Exact dimer ground states of a spin-½ chain with one dimer and a lone spin per cell

Each cell n ∈ ℤ has spins aₙ, bₙ and cₙ of length ½ (ħ = 1), in that order. With Tₙ = aₙ + bₙ,

H = D + λV, D = Σₙ 0.5 Tₙ², V = Σₙ [bₙ·Tₙ₊₁ − cₙ·Tₙ₊₁ + aₙ₊₁·Tₙ].

Singlets on these dimers have energy 0. Bracket the range −λ₋ ≤ λ ≤ λ₊ in which no state is lower.

Bounds are rounded outwards (lower ones down, upper ones up). Percentages come from the printed bounds.

If C is a spin, or a sum of spins, outside a dimer of total spin T, and has length at most ℓ, then −r T²/2 ≤ C·T ≤ ℓ T²/2, with r = 1 for ℓ = ½ and ℓ + 1 otherwise, the triplet being the worst case. H ≥ 0 as long as each dimer's term in D pays for its terms in λV.

For λ > 0, the terms of V, grouped by dimer, obey (bₙ₋₁ + aₙ₊₁)·Tₙ − cₙ₋₁·Tₙ ≥ −(2 + 1/2) Tₙ²/2, so λ₊ ≥ 2/5. H is also the sum of the translates of

0.5 T₂² + λ[b₁·T₂ − c₁·T₂ + a₃·T₂],

which on b₁…a₃ first turns negative at |λ| = 0.4384 for total spin 0, 0.4384 for 1 and 0.7403 for 2 (and no sooner for any other), so λ₊ ≥ 0.438.

Any state with ⟨λV⟩ < 0 wins once |λ| > ⟨D⟩/|⟨V⟩|. Trial states that gained little or nothing are left out. As a product state that repeats every cell, couple b₁ with a₂ to a singlet, so that ⟨b₁·a₂⟩ = −3/4; point c₁ up. Per cell this has ⟨D⟩ = 3/4 and ⟨V⟩ = −3/2, so λ₊ ≤ 1/2. Matrix-product states of bond dimension χ give λ₊ ≤ 0.8476/1.8802 ≤ 0.4509 (χ = 4), 0.7862/1.7718 ≤ 0.4438 (χ = 8) and 0.7788/1.7573 ≤ 0.4432 (χ = 16). Sharing each term among its copies in a cluster, equally or optimally, gives these lower bounds on λ₊:

best cluster tried of each length | equal shares | optimized | short of 0.4432 by | time
a₁…b₂ | 0.4109 | 0.415 | 6.4% | 0.02 s
b₁…a₃ | 0.4384 | 0.4384 | 1.1% | 0.02 s
b₁…b₃ | 0.403 | 0.4384 | 1.1% | 0.03 s
a₁…b₃ | 0.4069 | 0.4384 | 1.1% | 0.05 s
b₁…a₄ | 0.4384 | 0.4384 | 1.1% | 0.07 s
b₁…b₄ | 0.414 | 0.4387 | 1.0% | 0.2 s
b₁…c₄ | 0.414 | 0.4387 | 1.0% | 0.7 s
b₁…a₅ | 0.4407 | 0.4408 | 0.54% | 4 s

So 0.4408 ≤ λ₊ ≤ 0.4432. The lower bound comes from the row b₁…a₅, and the upper from the state with χ = 16, by separate certificates that are not printed.

For λ < 0, the terms of −V, grouped by dimer, obey cₙ₋₁·Tₙ − (bₙ₋₁ + aₙ₊₁)·Tₙ ≥ −(1 + 1) Tₙ²/2, so λ₋ ≥ 1/2. H is also the sum of the translates of

0.5 T₂² + λ[b₁·T₂ − c₁·T₂ + a₃·T₂],

which on b₁…a₃ first turns negative at |λ| = 1.0000 for total spin 0, 0.5403 for 1, 0.5403 for 2 and 2.0000 for 3, so λ₋ ≥ 0.54.

As a product state that repeats every cell, point a₁, b₁ up and c₁ down. Per cell this has ⟨D⟩ = 1 and ⟨V⟩ = 3/2, so λ₋ ≤ 2/3. The best state of a finite run, with singlets and unpolarized lone spins elsewhere, gives λ₋ ≤ 0.6609 on a₁…b₃ (total spin 0), 0.6355 on c₁…b₄ (3/2), 0.6156 on a₁…b₄ (3/2) and 0.6049 on c₁…b₅ (2). Matrix-product states give λ₋ ≤ 0.9913/1.7564 ≤ 0.5644 (χ = 4) and 0.9868/1.7547 ≤ 0.5624 (χ = 8). Clusters give these lower bounds on λ₋:

best cluster tried of each length | equal shares | optimized | short of 0.5624 by | time
a₁…b₂ | 0.413 | 0.523 | 7.0% | 0.02 s
b₁…a₃ | 0.540 | 0.540 | 4.0% | 0.02 s
b₁…b₃ | 0.503 | 0.540 | 4.0% | 0.03 s
a₁…b₃ | 0.440 | 0.540 | 4.0% | 0.05 s
c₁…b₄ | 0.528 | 0.543 | 3.4% | 0.09 s
b₁…b₄ | 0.5169 | 0.546 | 2.9% | 0.2 s
a₁…b₄ | 0.461 | 0.547 | 2.7% | 0.8 s
c₁…b₅ | 0.525 | 0.548 | 2.6% | 5 s

So 0.548 ≤ λ₋ ≤ 0.5624. The lower bound comes from the row c₁…b₅, and the upper from the state with χ = 8, by separate certificates that are not printed.